Delsarte–Yudin and Cohn–Woo three-point bounds for 28 particles on the sphere S⁴ with the Coulomb repulsion 1/r

N = 28 classical particles lie on the unit sphere in ℝ⁵, and r is the chord between two. The energy E sums 1/r over all 378 pairs, and E₀ is its minimum.

Bounds are rounded outwards (lower ones down, upper ones up). The percentages that pairs and triples leave or close come from the printed bounds, and shares of the slack are rounded so that they add up.

With t = x·y = 1 − r²/2, a pair has f(t) = 1/(2 − 2t)^(1/2). The zonal polynomials of S⁴ are P₁ = t, P₂ = (5t² − 1)/4, P₃ = (7t³ − 3t)/4, P₄ = (21t⁴ − 14t² + 1)/8, P₅ = (33t⁵ − 30t³ + 5t)/8, … By the addition theorem, each structure factor S_k = 1 + (1/14) Σ_pairs P_k(t) is a sum of squares. For h = Σ c_k P_k,
E = 392 c₀ − 14 h(1) + Σ_pairs (f − h) + 14 Σ_(k≥1) c_k S_k,
so E₀ ≥ 392 c₀ − 14 h(1) if h ≤ f and c₁, c₂, … ≥ 0.

Where should h touch f? The uniform moments are ⟨t^j⟩ = 0, 1/5, 0, 3/35, 0, … If S₁ to S_m vanished, a particle's 27 partners would have Σ t^j = 28⟨t^j⟩ − 1 = −1, 23/5, −1, 7/5, −1, … up to j = m. Rule m, the Gauss or Radau quadrature for these sums, puts w partners at each root t of a polynomial. As f's derivatives are nonnegative, its Hermite interpolant there is an h ≤ f. Each has c_k ≥ 0, and proves E₀ ≥ 14 Σ w f. The last column is the rule's own 1 + Σ w P_(m+1)(t), which no real configuration can make negative. All entries are calculated from the unrounded t and w.
m | polynomial | t (w) | f(t) | lower bound | S_(m+1)
1 | 27t + 1 | −1/27 (27) | 0.6944 | 262.4 | −5.7
2 | (t + 1)(65t − 9) | −1 (4.16), 0.138 (22.84) | 0.5000, 0.7618 | 272.70 | −5.4
3 | 55t² + 10t − 9 | −0.506 (11.75), 0.324 (15.25) | 0.5763, 0.8598 | 278.39 | −1.2
4 | (t + 1)(63t² + 2t − 9) | −1 (0.86), −0.394 (12.7), 0.362 (13.43) | 0.5000, 0.5989, 0.8856 | 279.101 | 0.42
At m = 5, 28t³ + 35t² − 2t − 5 has a root outside (−1, 1). Rule 4 has S₆ = 4.1, S₇ = −0.13, S₈ = 0.49, S₉ = 0.27, S₁₀ = 2.2. Imposing S_k ≥ 0 up to k = 18 gives 279.106.

For an explicit h of degree 4, round the nodes to −1, −0.4, −0.4, 0.4, 0.4 (doubled where h is tangent). Calculated unrounded and shown to 5 decimals, f's divided differences are
order 0: 0.5, 0.59761, 0.59761, 0.91287, 0.91287
order 1: 0.16269, 0.21343, 0.39407, 0.76073
order 2: 0.08457, 0.2258, 0.45832
order 3: 0.10087, 0.29065
order 4: 0.13556
h = 0.5 + 0.16269(t + 1) + 0.08457(t + 1)(t + 0.4) + 0.10087(t + 1)(t + 0.4)² + 0.13556(t + 1)(t + 0.4)²(t − 0.4)
= 0.70398 + 0.34757t + 0.29868t² + 0.29065t³ + 0.13556t⁴
= 0.77534 + 0.47213 P₁ + 0.31124 P₂ + 0.16609 P₃ + 0.05164 P₄.
Here f − h = (t + 1)(t + 0.4)²(t − 0.4)² f⁽⁵⁾(ξ)/120 ≥ 0, h(1) = 1.77644 and E₀ ≥ 279.06.

Could real particles follow rule 4? Call its shells A, B, C. The polynomials ℓ_a = Σ ℓ_ak P_k that are 1 on shell a and 0 on the others are 0.0692 + 0.0385 P₁ + 0.9692 P₂, 0.3544 − 1.391 P₁ − 1.7453 P₂, 0.5764 + 1.3525 P₁ + 0.7761 P₂. Sums of their products would be uniform averages, so a pair in shell c, at t, would carry 28 Σ ℓ_ak ℓ_bk P_k(t)/n_k − ℓ_a(1)δ_bc − ℓ_b(1)δ_ac triangles with the other sides a and b, where n_k = 1, 5, 14 counts harmonics. The table uses the unrounded t and ℓ, and takes each triangle on one of its sides.
ab on c | Gram determinant | count
AA on A | −4 | −0.149
AB on A | −1.944 | 0.385
AC on A | −0.407 | −0.375
BB on A | −0.621 | −1.227
BC on A | −0.001 | 13.545
CC on A | −0.525 | 0.264
BB on B | 0.411 | 4.469
BC on B | 0.671 | 7.318
CC on B | 0.478 | 5.198
CC on C | 0.701 | 7.502
The count is negative for AA on A, AC on A and BB on A. The count is positive, although a negative determinant forbids the triangle, for AB on A, BC on A and CC on A.

For three distinct particles x, y, z let u = x·y, v = x·z, p = y·z − uv and q = (1 − u²)(1 − v²). The zonal polynomials of the azimuths about x become Q₀ = 1, Q₁ = p, Q₂ = (4p² − q)/3, Q₃ = 2p³ − pq, Q₄ = (16p⁴ − 12p²q + q²)/5, Q₅ = (16p⁵ − 16p³q + 3pq²)/3, … Averaged over triples, M_k[i, j] = 26⟨u^i v^j Q_k⟩ + ⟨u^(i+j) (1 − u²)^k⟩ is positive semidefinite, by the same addition theorem, and the Gram determinant requires q ≥ p². A semidefinite program adds this up to total degree D, and interval arithmetic verifies its bound.
D | moments | nearest shells t (w) with w > 0.06, uncertified | lower bound | seconds
8 | 40 | −1 (0.3), −0.94 (0.7), −0.38 (12.6), 0.2 (0.1), 0.37 (13.2) | 279.129 | 0.4
10 | 66 | …, −0.82 (0.4), −0.41 (8.6), −0.31 (4.1), 0.36 (13.1), 0.52 (0.1) | 279.165 | 1.6
12 | 101 | …, −0.71 (0.6), −0.4 (9.7), −0.3 (2.7), 0.13 (0.4), 0.37 (12.9) | 279.180 | 3.7
14 | 146 | …, −0.65 (0.8), −0.38 (11.7), −0.18 (0.4), 0.21 (0.6), 0.37 (12.6) | 279.187 | 10
16 | 203 | …, −0.41 (8.7), −0.27 (3), 0.04 (1.2), 0.36 (6.3), 0.39 (6.2) | 279.238 | 32

The best of 1000 numerical descents has, numerically, 6 kinds of site (12 + 4 + 4 + 4 + 2 + 2), with t from −0.997 to 0.472. Its verified energy gives 279.238 ≤ E₀ ≤ 279.408. Random positions average 302.40, so the correlation energy (the amount that the upper bound saves) is 22.99. Pairs alone leave 1.3% of the correlation energy. Triples close 7.6% of that at D = 8, 19.5% at D = 10, 24.5% at D = 12, 26.8% at D = 14 and 43.7% at D = 16, leaving 0.74%.

At D = 14 the gain over pairs (uncertified) falls to 32% without M₁, 52% without M₂ and 22% without M₃. It stays above 95% without any one of q ≥ p², M₀, M₄ and M₅. These tests don't cover the other constraints. At D = 16, S₁ to S₈ are 0, 0.00064, 0, 0.054, 0.63, 3.4, 0.27, 0.65 in the relaxed optimum (where 0 means under 10⁻⁴) and 1.2×10⁻⁶, 0.0029, 0.0012, 0.11, 0.77, 3.1, 0.31, 0.65 in the trial. On the trial, the certificate's slack comes from penalized triangles (53%), M₃ (14%), M₂ (12%), M₇ (7%), M₁ (7%), M₀ (6%) and smaller terms (1%). No pair's slack can exceed the gap, so interval bounds on it show that a ground state has every r ≥ 0.38.